The curvature of the energy in N for hard-core bosons on a square pyramid

The bonds ⟨ij⟩ are 1–2, 1–4, 1–5, 2–3, 2–5, 3–4, 3–5, 4–5. N bosons, at most one to a site, have H = Σ [V nᵢnⱼ − t(bᵢ†bⱼ + bⱼ†bᵢ)]. With E(N) the lowest eigenvalue, is G = E(N + 1) + E(N − 1) − 2E(N) positive?
  (a) N = 2; t = 1; V = 8 on 1–2, 1–4, 2–3, 3–4 and 3 elsewhere
  (b) N = 2; t = 1; V = 2

Bounds are rounded outwards (lower ones down, upper ones up). Percentages come from the rounded numbers as printed.

(a) Take N = 1. No off-diagonal element is positive, so by Perron–Frobenius some ground state is nonnegative and has every symmetry. Up to the site permutations (1 2 3 4) and (1 3), the amplitudes (with their weights) are ψ₁ on 10000 (4), ψ₂ on 00001 (1). The weight w counts the configurations that share an amplitude. H is symmetric for the squared norm Σ wψ², and ⟨H⟩ = Σ wψ(Hψ)/Σ wψ². On the amplitudes, H acts as
  (Hψ)₁ = −2ψ₁ − ψ₂
  (Hψ)₂ = −4ψ₁
For any positive ψ, the lowest level is a weighted average of the entry-by-entry ratios Hψ/ψ, as the overlap of ψ with that nonnegative ground state shows. So the least ratio is a lower bound (Barta), while ⟨H⟩ is an upper bound. ψ = (17, 21) gives Hψ = (−55, −68), with ratios of about −3.24, −3.24. The least gives E(1) ≥ −68/21 ≥ −3.2381, and ⟨H⟩ = (−3740 − 1428)/(1156 + 441) = −5168/1597 ≤ −3.2360.

Take N = 2. The amplitudes (with their weights) are ψ₁ on 11000 (4), ψ₂ on 10100 (2), ψ₃ on 10001 (4). Now
  (Hψ)₁ = 8ψ₁ − 2ψ₂ − 2ψ₃
  (Hψ)₂ = −4ψ₁ − 2ψ₃
  (Hψ)₃ = −2ψ₁ − ψ₂ + ψ₃
ψ = (3, 10, 5) gives Hψ = (−6, −22, −11), with ratios −2, −2.2, −2.2. The least gives E(2) ≥ −11/5 = −2.2, and ⟨H⟩ = (−72 − 440 − 220)/(36 + 200 + 100) = −61/28 ≤ −2.1785.

Take N = 3. The amplitudes (with their weights) are ψ₁ on 11100 (4), ψ₂ on 11001 (4), ψ₃ on 10101 (2). Now
  (Hψ)₁ = 14ψ₁ − 2ψ₂ − ψ₃
  (Hψ)₂ = −2ψ₁ + 14ψ₂ − 2ψ₃
  (Hψ)₃ = −2ψ₁ − 4ψ₂ + 6ψ₃
ψ = (2, 3, 12) gives Hψ = (10, 14, 56), with ratios of about 5, 4.67, 4.67. The least gives E(3) ≥ 14/3 ≥ 4.6666, and ⟨H⟩ = (80 + 168 + 1344)/(16 + 36 + 288) = 398/85 ≤ 4.6824.

Hence G ≥ 4.6666 − 3.2381 − 2·(−2.1785) = 5.7855 and G ≤ 4.6824 − 3.236 − 2·(−2.2) = 5.8464, a range of 1.0% of the uncertified numerical value 5.804. So G > 0, and at any chemical potential μ strictly between 1.0596 and 6.8451, E − μN is lower at N = 2 than at 1 or 3.

(b) Take N = 1. Up to the site permutations (1 2 3 4) and (1 3), the amplitudes (with their weights) are ψ₁ on 10000 (4), ψ₂ on 00001 (1). Now
  (Hψ)₁ = −2ψ₁ − ψ₂
  (Hψ)₂ = −4ψ₁
ψ = (17, 21) gives Hψ = (−55, −68), with ratios of about −3.24, −3.24. The least gives E(1) ≥ −68/21 ≥ −3.2381, and ⟨H⟩ = (−3740 − 1428)/(1156 + 441) = −5168/1597 ≤ −3.2360.

Take N = 2. The amplitudes (with their weights) are ψ₁ on 11000 (4), ψ₂ on 10100 (2), ψ₃ on 10001 (4). Now
  (Hψ)₁ = 2ψ₁ − 2ψ₂ − 2ψ₃
  (Hψ)₂ = −4ψ₁ − 2ψ₃
  (Hψ)₃ = −2ψ₁ − ψ₂
ψ = (18, 31, 19) gives Hψ = (−64, −110, −67), with ratios of about −3.56, −3.55, −3.53. The least gives E(2) ≥ −32/9 ≥ −3.5556, and ⟨H⟩ = (−4608 − 6820 − 5092)/(1296 + 1922 + 1444) = −1180/333 ≤ −3.5435.

Take N = 3. The amplitudes (with their weights) are ψ₁ on 11100 (4), ψ₂ on 11001 (4), ψ₃ on 10101 (2). Now
  (Hψ)₁ = 2ψ₁ − 2ψ₂ − ψ₃
  (Hψ)₂ = −2ψ₁ + 6ψ₂ − 2ψ₃
  (Hψ)₃ = −2ψ₁ − 4ψ₂ + 4ψ₃
ψ = (37, 24, 39) gives Hψ = (−13, −8, −14), with ratios of about −0.35, −0.33, −0.36. The least gives E(3) ≥ −14/39 ≥ −0.3590, and ⟨H⟩ = (−1924 − 768 − 1092)/(5476 + 2304 + 3042) = −1892/5411 ≤ −0.3496.

Hence G ≥ −0.359 − 3.2381 − 2·(−3.5435) = 3.4899 and G ≤ −0.3496 − 3.236 − 2·(−3.5556) = 3.5256, a range of 1.0% of the numerical value 3.501. So G > 0, and at any chemical potential μ strictly between −0.3054 and 3.1845, E − μN is lower at N = 2 than at 1 or 3.